Bottom of the lowest band, from local energies, in a hexagonal lattice with plane group p3m1

A particle in the infinite continuum has H = −∇² + V, where

V = 0.1 C₁ + 0.1 C₂ − 0.05 C₃
C₁ = cos x + cos y + cos(x − y)
C₂ = sin x − sin y − sin(x − y)
C₃ = sin(3x − 2y) − sin(3x − y) + sin(2x − 3y) − sin(2x + y) − sin(x − 3y) + sin(x + 2y)

The coordinates are the phases bᵢ·r of the cell's reciprocal basis, so ∇² = ∂x² + ∂x∂y + ∂y², with energies in units of ħ²b₁²/2m. Reciprocal vectors G = (h, j) have integer entries, and |G|² = h² + hj + j². Bound the least energy E₀, which is measured from V's mean.

Bounds are rounded outwards (lower ones down, upper ones up). Percentages come from the printed numbers.

Term by term V ≥ −(0.1×3 + 0.1×3 + 0.05×6) = −0.9, and subdividing the cell proves V ≥ v = −0.67. To improve on E₀ ≥ −0.67, write H = (∇ + ∇S)†·(∇ + ∇S) + ε, with S real and periodic. Here ε = V + ∇²S − |∇S|² is the local energy of exp(−S). The first term is nonnegative and annihilates exp(−S), so min ε ≤ E₀ ≤ max ε (Barta).

Build S from C₁, C₂ and C₃. Each symmetrized wave C below has −∇²C = tC, so its coefficient in ∇Cᵢ·∇Cⱼ is that in CᵢCⱼ times (tᵢ + tⱼ − t)/2.

wave | t | size at most
C₁ | 1 | 3
C₂ | 1 | 3
C₃ | 7 | 6
C₄ = cos(2x − y) + cos(x − 2y) + cos(x + y) | 3 | 3
C₅ = cos 2x + cos 2y + cos(2x − 2y) | 4 | 3
C₆ = sin 2x − sin 2y − sin(2x − 2y) | 4 | 3
C₇ = cos(3x − 2y) + cos(3x − y) + cos(2x − 3y) + cos(2x + y) + cos(x − 3y) + cos(x + 2y) | 7 | 6
C₈ = cos 3x + cos 3y + cos(3x − 3y) | 9 | 3
C₉ = sin 3x − sin 3y − sin(3x − 3y) | 9 | 3
C₁₀ = cos(4x − 2y) + cos(2x − 4y) + cos(2x + 2y) | 12 | 3
C₁₁ = cos(4x − 3y) + cos(4x − y) + cos(3x − 4y) + cos(3x + y) + cos(x − 4y) + cos(x + 3y) | 13 | 6
C₁₂ = sin(4x − 3y) − sin(4x − y) + sin(3x − 4y) − sin(3x + y) − sin(x − 4y) + sin(x + 3y) | 13 | 6
C₁₃ = cos 4x + cos 4y + cos(4x − 4y) | 16 | 3
C₁₄ = cos(5x − 4y) + cos(5x − y) + cos(4x − 5y) + cos(4x + y) + cos(x − 5y) + cos(x + 4y) | 21 | 6
C₁₅ = cos 5x + cos 5y + cos(5x − 5y) | 25 | 3
C₁₆ = cos(6x − 3y) + cos(3x − 6y) + cos(3x + 3y) | 27 | 3
C₁₇ = cos(6x − 4y) + cos(6x − 2y) + cos(4x − 6y) + cos(4x + 2y) + cos(2x − 6y) + cos(2x + 4y) | 28 | 6

C₁² = 3/2 + C₁ + C₄ + (1/2) C₅, so |∇C₁|² = 3/2 + (1/2) C₁ − (1/2) C₄ − (1/2) C₅
C₁C₂ = −C₂ + (1/2) C₆, so ∇C₁·∇C₂ = −(1/2) C₂ − (1/2) C₆
C₁C₃ = −C₆ − (1/2) C₃ − C₉ + (1/2) C₁₂, so ∇C₁·∇C₃ = −2 C₆ − (1/4) C₃ + (1/2) C₉ − (5/4) C₁₂
C₂² = 3/2 − C₁ + C₄ − (1/2) C₅, so |∇C₂|² = 3/2 − (1/2) C₁ − (1/2) C₄ + (1/2) C₅
C₂C₃ = −C₄ + C₅ + (1/2) C₇ − C₈ − C₁₀ + (1/2) C₁₁, so ∇C₂·∇C₃ = −(5/2) C₄ + 2 C₅ + (1/4) C₇ + (1/2) C₈ + 2 C₁₀ − (5/4) C₁₁
C₃² = 3 − C₁ + C₄ − C₇ + C₁₀ − C₁₃ + C₁₄ − C₁₅ + C₁₆ − (1/2) C₁₇, so |∇C₃|² = 21 − (13/2) C₁ + (11/2) C₄ − (7/2) C₇ + C₁₀ + C₁₃ − (7/2) C₁₄ + (11/2) C₁₅ − (13/2) C₁₆ + (7/2) C₁₇

For S = s₁C₁ + s₂C₂ + s₃C₃, ε has mean −1.5 s₁² − 1.5 s₂² − 21 s₃², and its terms include C₁ times 0.1 − s₁ − 0.5 s₁² + 0.5 s₂² + 6.5 s₃², C₂ times 0.1 − s₂ + s₁s₂ and C₃ times −0.05 − 7 s₃ + 0.5 s₁s₃.

The coefficients 0.1, 0.1 and −1/140 would make ∇²S cancel V. Tuned for a term-by-term estimate, S = 0.1 C₁ + 0.11 C₂ − 0.007 C₃ gives
ε = −0.034179 + 0.0013685 C₁ + 0.001 C₂ − 0.00135 C₃ + 0.0069305 C₄ + 0.00203 C₅ + 0.0082 C₆ + 0.0005565 C₇ + 0.00077 C₈ + 0.0007 C₉ + 0.003031 C₁₀ − 0.001925 C₁₁ − 0.00175 C₁₂ − 0.000049 C₁₃ + 0.0001715 C₁₄ − 0.0002695 C₁₅ + 0.0003185 C₁₆ − 0.0001715 C₁₇.
The waves add up to at most 0.10955 in size, so E₀ ≥ −0.1438.

Tuned for the true minimum, S = 0.094 C₁ + 0.11 C₂ − 0.007 C₃ gives
ε = −0.032433 + 0.0079505 C₁ + 0.00034 C₂ − 0.001329 C₃ + 0.0063485 C₄ + 0.001448 C₅ + 0.007708 C₆ + 0.0005565 C₇ + 0.00077 C₈ + 0.000658 C₉ + 0.003031 C₁₀ − 0.001925 C₁₁ − 0.001645 C₁₂ − 0.000049 C₁₃ + 0.0001715 C₁₄ − 0.0002695 C₁₅ + 0.0003185 C₁₆ − 0.0001715 C₁₇.
Subdivision proves −0.0555 ≤ ε ≤ 0.019 everywhere.

Since min ε is concave in S, it can be maximized numerically, and then proved by subdivision. The listed waves join S in order of their terms' sizes in the last ε above. The shortfall is measured from the upper end of −0.034199 ≤ E₀ ≤ −0.034198, which Ritz's method and a Schur complement give in 480 fully symmetric functions (the ground state is positive, so it has that symmetry).

waves in S | rounded coefficients of C₁, C₂, C₃ | E₀ ≥ | relative shortfall | time
C₁, C₂ and C₃ | 0.094, 0.11, −0.007 | −0.0497 | 45% | 21 ms
+ C₄, C₆ | 0.097, 0.11, −0.007 | −0.0458 | 34% | 29 ms
+ C₁₀, C₁₁, C₁₂ | 0.097, 0.11, −0.007 | −0.0368 | 7.6% | 45 ms
+ C₅, C₇, C₈, C₉, C₁₄ | 0.100, 0.11, −0.007 | −0.0355 | 3.8% | 86 ms
+ C₁₃, C₁₅, C₁₆, C₁₇ | 0.100, 0.11, −0.007 | −0.03483 | 1.8% | 0.2 s
+ 17 more from the previous row's ε | 0.100, 0.11, −0.007 | −0.03447 | 0.80% | 1.2 s

Add one wave to C₁, C₂ and C₃ and optimize again, for six of the 14 others. C₅ with a rounded coefficient of 0.00058 gives E₀ ≥ −0.0491 (removing 3.9% of the shortfall), C₆ with 0.0015 gives −0.0460 (24%) and C₁₁ with −0.00012 gives −0.0491 (3.9%). C₄, C₁₀ and C₁₂ each remove little or nothing.

Second-order perturbation theory gives −0.1²×(3/2)/1 − 0.1²×(3/2)/1 − 0.05²×3/7 ≈ −0.03107, which is provably too high, by about 9.1% of |E₀|.